Ground-space overlaps and the gap of a qubit chain with a matrix-product ground state

On an infinite chain with the states |0⟩, |1⟩, Ω has amplitudes ⋯A(s₁)A(s₂)⋯, where
A(0) = [[1,0], [2,0]]
A(1) = [[1,2], [0,2]]
In H = Σhᵢ, each h projects 3 adjacent sites on the kernel of their density matrix in Ω. Bound the bulk gap Δ.

All bounds are rounded outwards (lower ones down, upper ones up). Percentages come from the printed bounds.

The entries of A(s₁)A(s₂)A(s₃) give the 3-site states that occur in Ω:
(1,1): |000⟩ + |001⟩ + 5|010⟩ + |011⟩ + 5|100⟩ + 5|101⟩ + 13|110⟩ + |111⟩
(1,2): 2|001⟩ + 6|011⟩ + 10|101⟩ + 14|111⟩
(2,1): 2|000⟩ + 2|001⟩ + 10|010⟩ + 2|011⟩ + 4|100⟩ + 4|101⟩ + 8|110⟩
(2,2): 4|001⟩ + 12|011⟩ + 8|101⟩ + 8|111⟩
They span 4 of 8 dimensions. Products of length 2 span all 2×2 matrices and 3 sites have exactly 4 zero-energy states. So on any longer stretch those differ only by their end indices, and Ω is the infinite chain's only one.

Lower bounds. Let εₘ be the least nonzero level of m consecutive terms with open ends. Terms more than 2 apart commute, so their products are ≥ 0, and ‖h‖ ≤ 1. Squaring the block and adding its translates, as Knabe did, then gives Δ ≥ (mεₘ − 2²)/(m − 2). Gosset and Mozgunov's weights j(m + 1 − j) on the terms give (225/196)(ε₈ − 8/15) at m = 8. A semidefinite program also finds a γ for which H² − γH splits into positive m-term pieces and positive distant products, so Δ ≥ γ.
m | largest matrix | εₘ ≥ | Knabe | Gosset–Mozgunov | unknowns in the program | γ | seconds
3 | 32 | 0.7201 | none | none | 78 | 0.6889 | 0.03
4 | 64 | 0.7074 | none | none | 406 | 0.69061 | 0.1
5 | 128 | 0.7057 | none | none | 1830 | 0.690765 | 2
6 | 256 | 0.7028 | 0.0542 | none | – | not run | 0.04
7 | 512 | 0.7006 | 0.180 | 0.0674 | – | not run | 0.2
8 | 1024 | 0.6991 | 0.265 | 0.190 | – | not run | 1

The transfer map E(X) = ΣA(s)XA(s)ᵀ is [[2,2,2,4], [2,2,0,4], [2,0,2,4], [4,0,0,4]] on X₁₁,X₁₂,X₂₁,X₂₂. From (x − 2)(x³ − 8x² − 4x − 16) = 0 its top eigenvalue is λ = 8.674, with left eigenvector L = [[1,0.2997], [0.2997,1.369]] and right R = [[1,0.8126], [0.8126,0.8558]]. The next in modulus is 2, so the correlation length is 0.682.

Inner products of n-site ground states are entries of Eⁿ:
E²: [[28,8,8,40], [24,8,4,32], [24,4,8,32], [24,8,8,32]]
E³: [[248,72,72,336], [200,64,56,272], [200,56,64,272], [208,64,64,288]]
E⁴: [[2128,640,640,2912], [1728,528,512,2368], [1728,512,528,2368], [1824,544,544,2496]]
E⁵: [[18464,5536,5536,25280], [15008,4512,4480,20544], [15008,4480,4512,20544], [15808,4736,4736,21632]]
They fix δ = ‖G_XY G_YZ − G_XYZ‖, where G projects on the zero-energy states of adjacent stretches X, Y, Z. Following Fannes, Nachtergaele and Werner, cover the chain by blocks XY of m terms, s = |X| = |Z| sites apart. Each is at least εₘ(1 − G), and those projectors add up to an operator with gap at least 1 − 2δ. Averaging over the s placements gives Δ ≥ (s/m)εₘ(1 − 2δ):
3+2+3 sites: δ ≤ 0.179, Δ ≥ (3/3)·0.7201·0.642 ≥ 0.462
3+3+3 sites: δ ≤ 0.0245, Δ ≥ (3/4)·0.7074·0.951 ≥ 0.504
4+3+4 sites: δ ≤ 0.0245, Δ ≥ (4/5)·0.7057·0.951 ≥ 0.536
4+4+4 sites: δ ≤ 0.00757, Δ ≥ (4/6)·0.7028·0.98486 ≥ 0.461
5+4+5 sites: δ ≤ 0.00757, Δ ≥ (5/7)·0.7006·0.98486 ≥ 0.492
5+5+5 sites: δ ≤ 0.00199, Δ ≥ (5/8)·0.6991·0.99602 ≥ 0.435
Nachtergaele's martingale method instead sorts an excitation by the leftmost site Z at which it leaves the ground space. If YZ has n sites and m terms, X is infinite and δ√n < 1, then Δ ≥ εₘ(1 − δ√n)²/m:
∞+4+1 sites: δ ≤ 0.00742, δ√5 ≤ 0.017, Δ ≥ 0.7201·0.983²/3 ≥ 0.231
∞+5+1 sites: δ ≤ 0.00196, δ√6 ≤ 0.005, Δ ≥ 0.7074·0.995²/4 ≥ 0.175
∞+6+1 sites: δ ≤ 0.000414, δ√7 ≤ 0.002, Δ ≥ 0.7057·0.998²/5 ≥ 0.140
∞+7+1 sites: δ ≤ 0.000085, δ√8 ≤ 0.001, Δ ≥ 0.7028·0.999²/6 ≥ 0.116
∞+8+1 sites: δ ≤ 0.000022, δ√9 ≤ 0.001, Δ ≥ 0.7006·0.999²/7 ≥ 0.0998
∞+9+1 sites: δ ≤ 0.000005, δ√10 ≤ 0.001, Δ ≥ 0.6991·0.999²/8 ≥ 0.0872

One site has density matrix [[0.333,0.396], [0.396,0.667]]. A single mode Σₓe^(ikx)(Oₓ − ⟨O⟩)Ω is orthogonal to Ω, so Δ is at most its energy f/S, where f and S are the Fourier sums over all x of ⟨O₀†HOₓ⟩ and of the connected Cₓ = ⟨O₀†Oₓ⟩. Cₓ and S come from unrounded values. Leaving out each O that repeats a bound:
O | ⟨O⟩ | C₀, C₁, C₂ | f | k | S | Δ ≤
|0⟩⟨0| | 0.333 | 0.222, −0.0724, 0.00426 | 0.2485 − 0.2091 cos k + 0.02777 cos 2k | 0 | 0.08823 | 0.762
|0⟩⟨1| | 0.396 | 0.510, 0.107, 0.0263 | 0.754 + 0.299 cos k + 0.000856 cos 2k | π | 0.343 | 1.33
|1⟩⟨0| | 0.396 | 0.176, 0.107, 0.0263 | 0.14717 + 0.16405 cos k + 0.027772 cos 2k | 0 | 0.45264 | 0.749
Optimizing a plane wave of one tensor that replaces the A's on 1, 2, 3, 4, 5, 6 sites (4, 8, 16, 32, 64, 128 parameters, 0.1 s) gives Δ ≤ 0.690850, 0.690801, 0.690779, 0.690778, 0.690778, 0.690778 at k = 0.

So 0.690765 ≤ Δ ≤ 0.690778, a width of 0.0019% of the upper bound. Overlapping blocks reach 78% of the upper bound, and the martingale method 33%.